The magnetic field that flips a spin in a two-electron centre of charge 8 with g = 4

In atomic units and in the continuum, two electrons with g-factor 4 have H = Σ ((pᵢ + B × rᵢ/2)²/2 − 8/rᵢ + 2B·sᵢ) + 1/r₁₂. Bound B*, the infimum of the field strengths at which the lowest triplet is below the lowest singlet.

Final and intermediate bounds are rounded outwards (lower ones down, upper ones up), with their coefficients rounded in the safe direction. Gaps come from the printed bounds.

1. Triplets from below. Drop the repulsion, so that a triplet fills two different orbitals. With m the angular momentum along B and ρ the distance from that axis, the field adds mB/2 + B²ρ²/8, so levels with m = 0 can only rise. For m ≠ 0, (m² − 1)/ρ² + B²ρ²/4 ≥ B√(m² − 1) ≥ B(|m| − 1) gives (m/ρ + Bρ/2)² ≥ 1/ρ² − B, so those lie at most B/2 below the field-free 2p level. The two lowest orbitals are at least −32 and −8 − B/2, and with their spins a triplet has at least −40 − 5B/2.

2. A singlet. Two electrons in e^(−7.69r) repel by 5·7.69/8 and have ⟨ρ²⟩ = 2/7.69², so their energy is 7.69² − (16 − 5/8)·7.69 + B²/(2·7.69²) ≤ −59.09 + 0.00846B². Since −59.09 + 0.00846·7.44² ≤ −40 − (5/2)·7.44, no triplet is lower up to B = 7.44.

3. Singlets from below. By the diamagnetic inequality, no singlet lies below the field-free ground state. There the repulsion is at least 1/⟨r₁₂⟩ = 128/35 times the projector on the bare 1s² (Bazley), and the next bare level is 24 higher. That gives −64 + min(128/35, 24) ≥ −60.35.

4. A triplet at B = 12. e^(−8r) has 8²/2 − 8·8 + 12²/(4·8²) ≤ −31.437, and (x − iy)e^(−5r), with ⟨ρ²⟩ = 6/5², has 5²/2 − 8·5/2 − 12/2 + 3·12²/(4·5²) ≤ −9.18. They are orthogonal and exchange only lowers their determinant, so by Newton's theorem they repel by at most the second's ⟨1/r⟩ = 5/2. With both spins down the total is at most −31.437 − 9.18 + 2.5 − 24 = −62.117 < −60.35, below every singlet.

Result: 7.44 ≤ B* ≤ 12. The gap is 38.0% of the upper bound, 12.

Second case. Two electrons with g-factor 6 have H = Σ ((pᵢ + B × rᵢ/2)²/2 − 8/rᵢ + 3B·sᵢ) + 1/r₁₂.

1. Triplets from below. The two lowest orbitals are at least −32 and −8 − B/2, and with their spins a triplet has at least −40 − 7B/2.

2. A singlet. Two electrons in e^(−7.69r) repel by 5·7.69/8 and have ⟨ρ²⟩ = 2/7.69², so their energy is 7.69² − (16 − 5/8)·7.69 + B²/(2·7.69²) ≤ −59.09 + 0.00846B². Since −59.09 + 0.00846·5.38² ≤ −40 − (7/2)·5.38, no triplet is lower up to B = 5.38.

3. Singlets from below. As in the last case.

4. A triplet at B = 7.2. e^(−8r) has 8²/2 − 8·8 + 7.2²/(4·8²) ≤ −31.797, and (x − iy)e^(−4.4r), with ⟨ρ²⟩ = 6/4.4², has 4.4²/2 − 8·4.4/2 − 7.2/2 + 3·7.2²/(4·4.4²) ≤ −9.511. They are orthogonal and exchange only lowers their determinant, so by Newton's theorem they repel by at most the second's ⟨1/r⟩ = 4.4/2. With both spins down the total is at most −31.797 − 9.511 + 2.2 − 21.6 = −60.708 < −60.35, below every singlet.

Result: 5.38 ≤ B* ≤ 7.2. The gap is 25.3% of the upper bound, 7.2.

Third case. Two electrons with g-factor 10 have H = Σ ((pᵢ + B × rᵢ/2)²/2 − 8/rᵢ + 5B·sᵢ) + 1/r₁₂.

1. Triplets from below. The two lowest orbitals are at least −32 and −8 − B/2, and with their spins a triplet has at least −40 − 11B/2.

2. A singlet. Two electrons in e^(−7.69r) repel by 5·7.69/8 and have ⟨ρ²⟩ = 2/7.69², so their energy is 7.69² − (16 − 5/8)·7.69 + B²/(2·7.69²) ≤ −59.09 + 0.00846B². Since −59.09 + 0.00846·3.45² ≤ −40 − (11/2)·3.45, no triplet is lower up to B = 3.45.

3. Singlets from below. As in the last case.

4. A triplet at B = 4.3. e^(−8r) has 8²/2 − 8·8 + 4.3²/(4·8²) ≤ −31.927, and (x − iy)e^(−4r), with ⟨ρ²⟩ = 6/4², has 4²/2 − 8·4/2 − 4.3/2 + 3·4.3²/(4·4²) ≤ −9.283. They are orthogonal and exchange only lowers their determinant, so by Newton's theorem they repel by at most the second's ⟨1/r⟩ = 4/2. With both spins down the total is at most −31.927 − 9.283 + 2 − 21.5 = −60.71 < −60.35, below every singlet.

Result: 3.45 ≤ B* ≤ 4.3. The gap is 19.8% of the upper bound, 4.3.